Ground-state bootstrap of a triangle of quartic oscillators

On the whole of ℝ³, with ħ = 1, H = ½(p_x² + p_y² + p_z²) + V and
  V = (x⁴ + y⁴ + z⁴) + yz + 0.5[(x² − y²)² + (x² − z²)²].
Bound the ground energy E₀ on both sides.

Bounds, including derived ones, are rounded outwards (lower ones down, upper ones up). Widths, growth factors and percentages come from the printed numbers, and keep two significant digits.

Expanded, V = 2x⁴ − x²y² − x²z² + 1.5y⁴ + 1.5z⁴ + yz. The ground state is invariant under x → −x, (y, z) → (−y, −z) and (y, z) → (z, y). The partial derivatives of V are
  V_x = 8x³ − 2xy² − 2xz²
  V_y = −2x²y + 6y³ + z
  V_z = −2x²z + 6z³ + y
Stationarity, ⟨[H, O]⟩ = 0, gives
  O = xp_x: ⟨p_x²⟩ = 8⟨x⁴⟩ − 2⟨x²y²⟩ − 2⟨x²z²⟩
  O = yp_y: ⟨p_y²⟩ = −2⟨x²y²⟩ + 6⟨y⁴⟩ + ⟨yz⟩
So E₀ = ⟨ε⟩, with ε = 6x⁴ − 3x²y² − 3x²z² + 4.5y⁴ + 4.5z⁴ + 2yz.

Every state has ⟨O†O⟩ ≥ 0, and the ground state also has ⟨O†[H, O]⟩ ≥ 0, as O cannot lower its energy. For O = ∂_x + W, with a polynomial W, these are ⟨P⟩ ≥ 0 and ⟨N⟩ ≥ 0, where
  P = xV_x + W² − W_x, N = ½V_xx − 2WV_x + 0.5|∇W|², and likewise in the other variables.

From below:
  O = ∂_x + 1.2x: P₁ = 8x⁴ − 2x²y² − 2x²z² + 1.44x² − 1.2
  O = ∂_y + 1.3y + 0.4z: P₂ = −2x²y² + 6y⁴ + 1.69y² + 2.04yz + 0.16z² − 1.3
  O = ∂_z + 0.4y + 1.3z: P₃ = −2x²z² + 6z⁴ + 0.16y² + 2.04yz + 1.69z² − 1.3
  ε − 0.5P₁ − 0.5P₂ − 0.5P₃ = 2x⁴ − x²y² − x²z² + 1.5y⁴ + 1.5z⁴ − 0.72x² − 0.925y² − 0.04yz − 0.925z² + 1.9
This equals 1.3 + vᵀGv, where the positive pivots of G's Gaussian elimination show that it is a sum of squares:
  v = (z², yz, y², x², 1), G = [1.5, 0, −0.03, −0.5, −0.4625; 0, 0.06, 0, 0, −0.02; −0.03, 0, 1.5, −0.5, −0.4625; −0.5, 0, −0.5, 2, −0.36; −0.4625, −0.02, −0.4625, −0.36, 0.6], pivots ≈ 1.5, 0.060, 1.5, 1.7, 0.028
Hence E₀ ≥ 1.3.

From above:
  O = ∂_x + 3.7x: N₄ = −59.2x⁴ + 14.8x²y² + 14.8x²z² + 12x² − y² − z² + 6.845
  O = ∂_y + 3.3y: N₅ = 13.2x²y² − 39.6y⁴ − x² + 9y² − 6.6yz + 5.445
  O = ∂_z + 3.3z: N₆ = 13.2x²z² − 39.6z⁴ − x² − 6.6yz + 9z² + 5.445
  −ε − 0.14N₄ − 0.15N₅ − 0.15N₆ = 2.288x⁴ − 1.052x²y² − 1.052x²z² + 1.44y⁴ + 1.44z⁴ − 1.38x² − 1.21y² − 0.02yz − 1.21z² − 2.5918
This equals −3.85 + Σ vᵀGv:
  v = (z², y², x², 1), G = [1.44, 0, −0.526, −0.615; 0, 1.44, −0.526, −0.615; −0.526, −0.526, 2.288, −0.69; −0.615, −0.615, −0.69, 1.2582], pivots ≈ 1.4, 1.4, 1.9, 0.051
  v = (z, y), G = [0.02, −0.01; −0.01, 0.02], pivots ≈ 0.020, 0.015
Hence E₀ ≤ 3.85.

Give weight 1 to x, y and z and weight 2 to each momentum. Both conditions, for all O up to a total weight, and stationarity, for products of two such O, form a semidefinite program in the moments. Its least and greatest ⟨H⟩ bound E₀, and its duals are checked exactly. The width between the bounds is relative to the zero-point energy, E₀ − min V ≈ 2.33.

constraints | free moments | lower | upper | width | seconds
⟨V⟩ with position moments only | 9 | −0.1001 | none | — | 0.03
weight 2, without ⟨O†[H, O]⟩ ≥ 0 | 9 | 1.35 | none | — | 0.04
weight 2 (13 operators) | 9 | 1.35 | 3.76 | 1.0 | 0.07
weight 3 (32 operators) | 22 | 2.216 | 2.35 | 0.058 | 0.2
weight 4 (71 operators) | 43 | 2.22735 | 2.2303 | 0.0013 | 0.4
weight 5 (140 operators) | 81 | 2.2274656 | 2.2274761 | 4.5×10⁻⁶ | 2
weight 6 (259 operators) | 137 | 2.22746687 | 2.22746695 | 3.4×10⁻⁸ | 19

Trial states give E₀ ≤ 2.249 (Hartree product) and E₀ ≤ 2.22746689 (24 oscillator states a variable). The bootstrap's upper bound passes the first at weight 4.

With constraints left out at weight 4, each bound's distance from the opposite end of the best interval, [2.22746687, 2.22746689], grows by the factor in brackets:

restriction | lower | upper
momenta appear in no product | 2.204 (×200) | 3.69 (×520)
no product of two momenta | 2.22678 (×5.9) | 2.2311 (×1.3)
⟨O†O⟩ only without momenta | 1.57 (×5600) | 2.55 (×110)
⟨O†[H, O]⟩ ≥ 0 only to weight 3, stationarity kept | 2.216 (×98) | 2.35 (×43)
no O of weight 4 acts on x | 2.2225 (×42) | 2.288 (×21)

The same constraints bound other means. The further columns are uncertified.

mean of | certified at weight 4 | a loose optimum at weight 2, without ⟨O†[H, O]⟩ ≥ 0 | Hartree product state
x² | [0.2482, 0.2499] | 0.4059 | 0.25
y² | [0.2681, 0.2695] | 0.43 | 0.26
x²y² | [0.0693, 0.0705] | 0.18 | 0.065
yz | [−0.0384, −0.0372] | −0.13 | 0 within 10⁻⁴
x⁴ | [0.16467, 0.16521] | 0.1648 | 0.16
p_x² | [1.0389, 1.0410] | 0.62 | 1.04

The loose optimum has ⟨x⁴⟩/⟨x²⟩² = 1.00, as if |x| took a single value, while the true ratio is in [2.636, 2.682]. O = y − z + 0.04x²y − 0.04x²z − 0.1y³ + 0.03y²z − 0.03yz² + 0.1z³ has zero mean, ⟨O[H, O]⟩ ≤ 0.8576 and ⟨O²⟩ ≥ 0.5288, so E₁ − E₀ ≤ 1.622 (diagonalization gives 1.608). A Gaussian with variances 0.23, 0.25 and 0.25 gives E₀ ≤ 2.3084, above the best upper bound by 3.5% of the zero-point energy.